Three charges in a plane, odd under reflection: finding a lower bound with a short, complete proof

Particles 1 and 2 move in the xy plane with masses 1 and 10 and charges −1 and −1, around a fixed particle 3 of charge 1.5. The distances of 1 and 2 from 3 are a and b, and from each other u. Throughout, ∇² stands for Σ∇ᵢ²/mᵢ and ∇f·∇g for Σ∇ᵢf·∇ᵢg/mᵢ, summed over the moving particles. E is the lowest level with orbital angular momentum 0 whose spatial wave function is odd under y → −y. In units with ħ = 1, in which the Coulomb energy of unit charges at unit distance is 1,
  H = −∇²/2 + V, with V = −3/(2a) − 3/(2b) + 1/u.
A large variational calculation gives E ≈ −5.05594 (computed), and the continuum for this symmetry starts at −5 (the symmetry rules out s orbitals). The task is to prove a lower bound without a basis set.

The configurations are |a − b| ≤ u ≤ a + b. The cosines of the triangle's angles at 1, 2 and 3 are c₁ = (a² + u² − b²)/(2au), c₂ = (b² + u² − a²)/(2bu) and c = (a² + b² − u²)/(2ab). The Cartesian coordinates x₁, y₁, x₂, y₂ are measured from 3. The lowest state is unique and has no nodes beyond those that its symmetry forces, so it is χ times a function of a, b and u, where χ = x₁y₂ − y₁x₂. As ∇²χ = 0, ∇²(χf) = χΔf, where Δf = ∇²f + 2∇χ·∇f/χ. Then
  |∇a|² = 1, |∇b|² = 1/10, |∇u|² = 11/10, ∇a·∇b = 0, ∇a·∇u = c₁, ∇b·∇u = c₂/10, Δa = 3/a, Δb = 3/(10b), Δu = 33/(10u).

The local energy of φ = χ exp(−S) is
  W = Hφ/φ = V + ΔS/2 − |∇S|²/2.
For any state ψ of this form, integration by parts gives ⟨ψ|H − W|ψ⟩ = ∫|∇ψ − ψ∇φ/φ|²/2 ≥ 0, so E ≥ inf W (Barta's inequality). Here S must be finite inside the region. It may have cusps, but no kink across a surface, which would add a delta function to W. To be checked by hand, the proof must be short, so allow at most 60 terms in the numerator of W minus a constant, as one fraction in a, b and u. Limits are for ε → 0⁺. Proved bounds are rounded outwards.

A beam search adds simple terms to S one at a time, within that limit, with constants sized from the variational calculation. At each step it keeps up to three forms of S, judged by their gap to the computed E and the length of the numerator, and in all it tries about 120. The steps below retrace the start of the winning form, and show in hindsight that all but the last fall short of the final bound. Each new term is compared with others that are picked afterwards, from those that do clearly worse, or from the best few of those that are too long for the search.

Start with S = αa + βb, for which
  W = 3(α − 1)/(2a) + 3(β − 10)/(20b) + 1/u − α²/2 − β²/20.
A search over simple configurations finds a few that bound inf W from above.
  At a = 1/ε, b = ε, u = 1/ε + ε (particle 2 at 3, particle 1 far away, in line on opposite sides of 3), εW tends to C₁ = 3β/20 − 3/2, which must not be negative.
  At a = ε, b = 0.5 + ε, u = 0.5 (particle 1 at 3, in line on the same side of 3), εW tends to C₂ = 3α/2 − 3/2, which must not be negative.
  At a = 2/ε, b = 1/ε, u = 1/ε (both far away, in line on the same side of 3), W tends to W₁ = −α²/2 − β²/20.
So inf W ≤ W₁ + 6C₁ + 2C₂/3 = −α²/2 − β²/20 + α + 9β/10 − 10 = −109/20 − (α − 1)²/2 − (β − 9)²/20. Whatever the coefficients, that is at most −5.45.

Some candidates for a term γf, with all the coefficients optimized (computed):
  f | terms in the numerator | best γ | inf W
  ab/(a + b) | 16 | 0.71 | −5.19
  a²/(5 + a + b + u) | 92 | no gain (meaning under about 1% of what is left to gain)
  a²/(5 + a) | 16 | no gain
  bu/(b + u) | 29 | no gain
The winning form has f = ab/(a + b), for which Δf = 3a/(10b(a + b)) + 3b/(a(a + b)) − a/(2(a + b)²) − 5b/(a + b)² + 11ab/(5(a + b)³), so that S = αa + βb + γab/(a + b).
The winning form has one more term, ln(3 + a), which raises inf W to about −5.088 (computed). But no short proof is found beyond this step, so stop here.
This step's optimum has α ≈ 0.611, β ≈ 9.29 and γ ≈ 0.707. To leave room to round the coefficients, aim for E ≥ −5.2.

Round the coefficients to fractions one at a time, optimizing the rest again. Repeat with larger denominators, and keep the shortest proof found. With S = 5a/8 + 75b/8 + 5ab/(8(a + b)),
  ∂S/∂a = 5/8 + 5b/(8(a + b)) − 5ab/(8(a + b)²) = 5(a² + 2ab + 2b²)/(8(a + b)²)
  ∂S/∂b = 75/8 + 5a/(8(a + b)) − 5ab/(8(a + b)²) = 5(16a² + 30ab + 15b²)/(8(a + b)²)
  ∂S/∂u = 0
  ΔS = 15/(8a) + 45/(16b) + 3a/(16b(a + b)) + 15b/(8a(a + b)) − 5a/(16(a + b)²) − 25b/(8(a + b)²) + 11ab/(8(a + b)³)
Multiply W + 5.2 by D = 1280abu(a + b)⁴, which is positive, one part at a time:
  D(V + 5.2) = 1280a⁵b − 1920a⁵u + 5120a⁴b² − 9600a⁴bu + 7680a³b³ − 19200a³b²u + 5120a²b⁴ − 19200a²b³u + 1280ab⁵ − 9600ab⁴u − 1920b⁵u + 6656a⁵bu + 26624a⁴b²u + 39936a³b³u + 26624a²b⁴u + 6656ab⁵u
  DΔS/2 = 1920a⁵u + 8560a⁴bu + 15640a³b²u + 14800a²b³u + 8200ab⁴u + 2400b⁵u
  D|∇S|²/2 = 250abu(a² + 2ab + 2b²)² + 25abu(16a² + 30ab + 15b²)²
    = 6650a⁵bu + 25000a⁴b²u + 36500a³b³u + 24500a²b⁴u + 6625ab⁵u
  N = D(W + 5.2) = 1280a⁵b + 5120a⁴b² − 1040a⁴bu + 7680a³b³ − 3560a³b²u + 5120a²b⁴ − 4400a²b³u + 1280ab⁵ − 1400ab⁴u + 480b⁵u + 6a⁵bu + 1624a⁴b²u + 3436a³b³u + 2124a²b⁴u + 31ab⁵u
Take out squares, and factors that can't be negative in any configuration:
  N = 120b³u(a − 2b)² + 10a²b(2a + 15b)(b − 2a)² + 40ab³(2a − 3b)² + 40ab(26a³ + 89a²b + 113ab² + 23b³)(a + b − u) + 160a⁵b + 20a³b³ + 10a²b⁴ + 6a⁵bu + 1624a⁴b²u + 3436a³b³u + 2124a²b⁴u + 31ab⁵u
In the final forms, every term is a product of squares and of factors that are nonnegative in the allowed ranges, so W ≥ −5.2 everywhere, and E ≥ −5.2.